Building a superpotential for a Coulomb potential with an exponential core in four dimensions, one function at a time

In the continuum in four dimensions, H = −½∇² + V(r) in atomic units, with V(r) = −1/r + 0.5e^(−2r). Bound the lowest level E with ℓ = 0 and with ℓ = 2 by factorizing H. Errors are relative to the binding energy.

Bounds are rounded outwards (lower ones down, upper ones up). Errors come from the printed numbers, unless stated otherwise.

For ℓ = 0 and any φ(r), let A = d/dr − 3/(2r) + φ. On reduced radial functions H = ½A†A + L, where L = V + ½(φ′ + 3φ/r − φ²), so E ≥ inf L (Barta), as A†A ≥ 0. If the solution of Au = 0 has a finite norm and energy, it gives the upper bound ⟨L⟩. Maximizing inf L is a convex problem. Of 27 candidate terms, each step adds the one that does best and can be rounded and proved in interval arithmetic, with near ties going to the shorter formula. A few of the others, picked by rank, are compared with it, using unrounded and uncertified optima. The tables give each step's bounds, L at a few radii, and the time to round and prove the lower bound. Errors are measured from the middle of the node count's interval.

1. Alone, a constant leaves an error of 5.9%. Using 1/(10 + r) instead would make it 2.8 times as large, and using e^(−0.1r) instead would make it 3.3 times as large. With φ = 2/3, L = 0.5e^(−2r) − 2/9 ≥ −0.223, tightest at r = ∞. Here u = r^(3/2) exp(−2r/3).
2. Adding 1/r removes 43% of the error. That gain would be 95% as large with 1/√r, 69% with 1/(1 + r) and under 1% with r e^(−r). With φ = 0.63 + 0.002/r, L = 0.001998/r² − 0.05626/r − 0.19845 + 0.5e^(−2r) ≥ −0.2176, tightest at r ≈ 2.3. Here u = r^(1.498) exp(−0.63r).
3. Adding r e^(−0.2r) removes 87% of the error. That gain would be 99.6% as large with r/(25 + r²), 77% with r e^(−0.04r²) and 35% with 1/√r. With φ = 0.53 + 0.0275/r + 0.0535r e^(−0.2r), L = 0.027121875/r² − 0.219575/r − 0.14045 + 0.10552875e^(−0.2r) − 0.033705r e^(−0.2r) − 0.001431125r²e^(−0.4r) + 0.5e^(−2r) ≥ −0.2114, tightest at r ≈ 1.8 and 4.5.

A validated node count gives −0.2104945 < E < −0.2104944.
step | lower | error | upper | error | L(0.5) | L(1.6) | L(2.9) | L(4.8) | L(9) | time
1 | −0.223 | 5.9% | −0.2094 | 0.52% | −0.038 | −0.202 | −0.221 | −0.222 | −0.222 | 4 ms
2 | −0.2176 | 3.4% | −0.21037 | 0.059% | −0.1190 | −0.2125 | −0.2161 | −0.2101 | −0.2047 | 20 ms
3 | −0.2114 | 0.43% | −0.210480 | 0.0069% | −0.20723 | −0.21117 | −0.21084 | −0.21136 | −0.2004 | 60 ms

Refitting without one term multiplies the final unrounded error by 27 (a constant), 13 (1/r) and 7.9 (r e^(−0.2r)). At step 3 the dual optimum (uncertified), the lowest-energy distribution that these terms can't rule out, puts probabilities 0.011, 0.486 and 0.503 at r ≈ 0.385, 1.76 and 4.58. Its ⟨r⟩ ≈ 3.16 and ⟨V⟩ ≈ −0.405 compare with the true 3.18 and −0.405.

For ℓ = 2, L = V + ½(φ′ + 7φ/r − φ²).

1. Alone, a constant leaves an error of 0.0074%. Using 1/(50 + r) instead would make it 780 times as large, and using e^(−0.02r) instead would make it 970 times as large. With φ = 2/7, L = 0.5e^(−2r) − 2/49 ≥ −0.0408164, tightest at r = ∞. Here u = r^(7/2) exp(−2r/7).

A validated node count gives −0.0408133695 < E < −0.0408133694.
step | lower | error | upper | error | L(5) | L(9) | L(13) | L(19) | L(30) | time
1 | −0.0408164 | 0.0074% | −0.040813353 | 0.000040% | −0.0407936 | −0.0408163 | −0.0408163 | −0.0408163 | −0.0408163 | 4 ms

These factorizations alone put the excitation energy between 0.16966 and 0.17059.